A moment hierarchy for spins 3/2 on a triangle between two hexagons

All 15 sites have spin s = 3/2. H = Σ J Sᵢ·Sⱼ over 24 bonds:
J = 1 on the path 1–2–…–6, the path 7–8–…–12, 1–3, 1–5, 1–6, 2–13, 3–5, 4–14, 6–15, 7–9, 7–11, 7–12, 8–13, 9–11, 10–14, 12–15
It has 1.1×10⁹ states and 12 site symmetries. Enclose its ground-state energy E₀.

Bounds are rounded outwards (lower ones down, upper ones up). Gaps and percentages come from the printed bounds.

Luttinger–Tisza. The matrix J has det(x − J) = (x + 2)³(x² − 2x − 4)(x² + x − 1)²(x² − x − 1)²(x² − 4x + 2). Its lowest eigenvalue is −2 (3-fold), so J + μ ⪰ 0 for μ = 2. Then H + ½Σ μSᵢ² is a sum of squares, and E₀ ≥ −½Σ μ s(s+1) = −½(15×2×3.75) ≥ −56.250. With s² instead, unentangled states have ⟨H⟩ ≥ −33.750.

Or split H into solvable pieces and their symmetry images, and add up the minima. S(A) sums the spins on the sites A:
  0.5 S(1,2,3)² ≥ 0.5×(1/2)×(3/2) = 0.375; likewise S(1,5,6)², S(3,4,5)², S(7,8,9)², S(7,11,12)² and S(9,10,11)²
  S₁₃·S(2,8) ≥ −(3/2)×(3 + 1) = −6; likewise S₁₄·S(4,10) and S₁₅·S(6,12)
Subtract the squares' s(s+1) terms, 9×3.75 = 33.75. So E₀ ≥ 6×0.375 − 3×6 − 33.75 = −49.5. Luttinger–Tisza's optimum would make S₁₃·S(2,8) ≈ −7.5, below its minimum.

Matrix-product states of spin 1/2 keeping 10, 30, 100 and 300 multiplets (13 s) certify E₀ ≤ −41.657, −42.571, −42.774 and −42.790. From below, minimize ⟨H⟩ over moments that obey ⟨O†O⟩ ≥ 0 for O in a growing span of operators, and two commutator conditions that any ground state meets. Quadratics are Sᵢ·Sⱼ, Sᵢ×Sⱼ and the symmetric traceless tensors SᵢᵃSⱼᵇ (also with i = j). Gaps are relative to the best trial energy, −42.790:
  the identity and the 15 spins, which is Luttinger–Tisza with the best μ (15 moments, <0.1 s): E₀ ≥ −56.250, gap 31%
  + quadratics on the 24 bonds (133 moments, 0.1 s): E₀ ≥ −45.071, gap 5.3%
  + quadratics on 51 pairs within distance 2 (350 moments, 0.3 s): E₀ ≥ −44.812, gap 4.7%
  + quadratics on all 105 pairs (547 moments, 1 s): E₀ ≥ −44.401, gap 3.8%
  + ⟨[H, Sᵢ·Sⱼ×Sₖ]⟩ = 0 (547 moments, 0.9 s): E₀ ≥ −44.335, gap 3.6%
  + ⟨[O†, [H, O]]⟩ ≥ 0 (547 moments, 3 s): E₀ ≥ −44.113, gap 3.1%
  + Sᵢ(Sⱼ·Sₖ) and Sᵢ·Sⱼ×Sₖ on connected sites (1757 moments, 8 s): E₀ ≥ −43.499, gap 1.7%
So −2.9000 ≤ E₀/15 ≤ −2.8526. Entanglement gains at least −33.75 + 42.79 = 9.04, and the enclosure's width, 0.709, is 7.8% of that.

The quadratics gain 11.849 in reaching −44.401. That bound falls to −45.434 (9% of the gain lost) without Sᵢ·Sⱼ, falls to −51.925 (63% of the gain lost) without Sᵢ×Sⱼ and falls to −44.434 (under 1% of the gain lost) without the tensors.

Uncertified mean ⟨Sᵢ·Sⱼ⟩ in the last relaxation (trial state in brackets), for 66 of the 105 pairs:
  distance 1: −1.57 (−1.49) on 12 pairs like 1–2, −1.25 (−1.31) on 6 pairs like 1–3, −2.85 (−2.83) on 6 pairs like 2–13
  distance 2: 1.54 (1.71) on 6 pairs like 1–4, 1.08 (1.02) on 12 pairs like 1–13, −0.25 (−0.53) on 6 pairs like 2–4, 1.92 (1.93) on 3 pairs like 2–8
  distance 3: −0.95 (−0.91) on 12 pairs like 1–8
  distance 4: 1.57 (1.56) on 3 pairs like 1–7
The pieces' gap of 16% arises as the trial state's unrounded correlations give 0.5 S(1,2,3)² ≈ 1.33 against 0.375 and S₁₃·S(2,8) ≈ −5.67 against −6.

With ⟨H⟩ at most the trial energy, quadratics and commutators certify that in any ground state ⟨Sᵢ·Sⱼ⟩, averaged over the 6 pairs like 1–3, is in [−1.57, −0.37], out of [−3.75, 2.25]. Likewise S(S+1) ≤ 8.2, so the total spin is at most 3/2.